The best order of 8 unequal ions in a quartic well

8 classical particles move on the x axis: 2 of kind A (charge q = 1, trap energy 0.25x⁴), 4 of kind B (charge q = 2, trap energy 0.5x⁴), 1 of kind C (charge q = 4, trap energy x⁴) and 1 of kind D (charge q = 9, trap energy 2.25x⁴). A pair at distance r adds qq′/r. Find the order in the ground state, and enclose its energy E₀.

Bounds, including the cost of other orders, are rounded outwards (lower ones down, upper ones up), and the closest rival's energy down and its slack up. Percentages come from the printed bounds.

In a fixed order each pair energy is convex in x′ − x, so it lies above its tangent at trial positions, a constant force qq′/r². The particles then decouple. With G the net force on one from the others, minimizing qx⁴/4 − Gx gives E ≥ E_trial − Σ [qx⁴/4 − Gx + ¾(G⁴/q)^(1/3)] for that whole order. Take ABCBBBDA at −2.432, −1.968, −1.315, −0.647, −0.107, 0.453, 1.432, 2.332. For each later particle, a row gives the distance, the pair energy and the force on that particle.
A₁ | 0.464, 4.3103, 9.29 | 1.117, 3.581, 3.206 | 1.785, 1.1204, 0.628 | 2.325, 0.8602, 0.37 | 2.885, 0.6932, 0.24 | 3.864, 2.3292, 0.603 | 4.764, 0.2099, 0.044
B₂ | 0.653, 12.2511, 18.761 | 1.321, 3.028, 2.292 | 1.861, 2.1494, 1.155 | 2.421, 1.6522, 0.682 | 3.4, 5.2941, 1.557 | 4.3, 0.4651, 0.108
C₃ | 0.668, 11.976, 17.928 | 1.208, 6.6225, 5.482 | 1.768, 4.5249, 2.559 | 2.747, 13.1052, 4.771 | 3.647, 1.0968, 0.301
B₄ | 0.54, 7.4074, 13.717 | 1.1, 3.6364, 3.306 | 2.079, 8.658, 4.165 | 2.979, 0.6714, 0.225
B₅ | 0.56, 7.1429, 12.755 | 1.539, 11.6959, 7.6 | 2.439, 0.82, 0.336
B₆ | 0.979, 18.3861, 18.78 | 1.879, 1.0644, 0.566
D₇ | 0.9, 10, 11.111
particle | G | qx³ | slack
A₁ | −14.381 | −14.384 | 3.2×10⁻⁷
B₂ | −15.265 | −15.244 | 9.3×10⁻⁶
C₃ | −9.074 | −9.096 | 1.1×10⁻⁵
B₄ | −0.565 | −0.542 | 0.00011
B₅ | 0.033 | −0.002 | 0.0099
B₆ | 0.196 | 0.186 | 4.1×10⁻⁵
D₇ | 26.365 | 26.428 | 3.6×10⁻⁵
A₈ | 12.691 | 12.682 | 2.5×10⁻⁶
The rows' pair energies sum to 13.1042 + 24.8399 + 37.3254 + 20.3732 + 19.6588 + 19.4505 + 10, and the trap adds 36.1998. The minimum for ABCBBBDA is therefore in [180.941, 180.952].

trial for ABCBBBDA | lower | upper | gap/E₀
equal spacing 0.7 from −2.75, matched to the equilibrium | 104 | 188 | 46%
equilibrium rounded to 0.1 | 166 | 182 | 8.8%
equilibrium rounded to 0.01 | 180.82 | 180.96 | 0.077%
equilibrium rounded to 0.001 | 180.941 | 180.952 | 0.0061%

The closest rival, ADABBBCB, taken at −2.335, −1.437, −0.606, −0.15, 0.386, 0.91, 1.564, 2.249, has the unbalanced forces −0.002, −0.039, −0.026, 0.01, 0.041, 0.014, −0.05, 0.042, so it can't go below its energy less its slack, 181.064 − 0.003 = 181.061. Certifying all 420 orders (up to reflection) at their equilibria, in interval arithmetic, took 0.8 s. The table has the lowest 14 and the highest two.
rank | order | spacings | E, at least
1 | ABCBBBDA | 0.46, 0.65, 0.67, 0.54, 0.56, 0.98, 0.90 | 180.9519
2 | ADABBBCB | 0.90, 0.83, 0.46, 0.54, 0.52, 0.65, 0.69 | 181.063
3 | ACBBBBDA | 0.62, 0.65, 0.51, 0.53, 0.55, 0.97, 0.90 | 181.082
4 | ADABBCBB | 0.90, 0.84, 0.46, 0.55, 0.68, 0.65, 0.53 | 181.185
5 | ADBABBCB | 0.90, 0.96, 0.44, 0.43, 0.52, 0.65, 0.69 | 181.262
6 | ADBBBCAB | 0.90, 0.98, 0.56, 0.54, 0.67, 0.54, 0.43 | 181.314
7 | ABBCBBDA | 0.46, 0.50, 0.65, 0.70, 0.57, 0.99, 0.90 | 181.335
8 | ADBBBACB | 0.90, 0.97, 0.55, 0.53, 0.42, 0.54, 0.68 | 181.335
9 | ADBBABCB | 0.90, 0.97, 0.55, 0.42, 0.42, 0.65, 0.68 | 181.343
10 | ADBBACBB | 0.90, 0.98, 0.56, 0.44, 0.56, 0.65, 0.53 | 181.368
11 | ADBABCBB | 0.90, 0.97, 0.45, 0.44, 0.67, 0.65, 0.53 | 181.368
12 | AADBBBCB | 0.39, 0.82, 1.00, 0.56, 0.54, 0.66, 0.69 | 181.374
13 | ABCBBADB | 0.47, 0.66, 0.67, 0.55, 0.47, 0.85, 0.98 | 181.433
14 | ACBBBADB | 0.62, 0.65, 0.52, 0.54, 0.46, 0.85, 0.97 | 181.540
419 | BAABDCBB | 0.41, 0.31, 0.41, 0.96, 1.23, 0.68, 0.54 | 186.24
420 | BAABBDBC | 0.41, 0.31, 0.39, 0.53, 1.00, 0.97, 0.69 | 186.29
The first equilibrium's energy is at most 180.9520. So 180.9519 ≤ E₀ ≤ 180.9520, and the ground state is ABCBBBDA. Any inequivalent order costs at least 0.11 more, about 0.061% of E₀.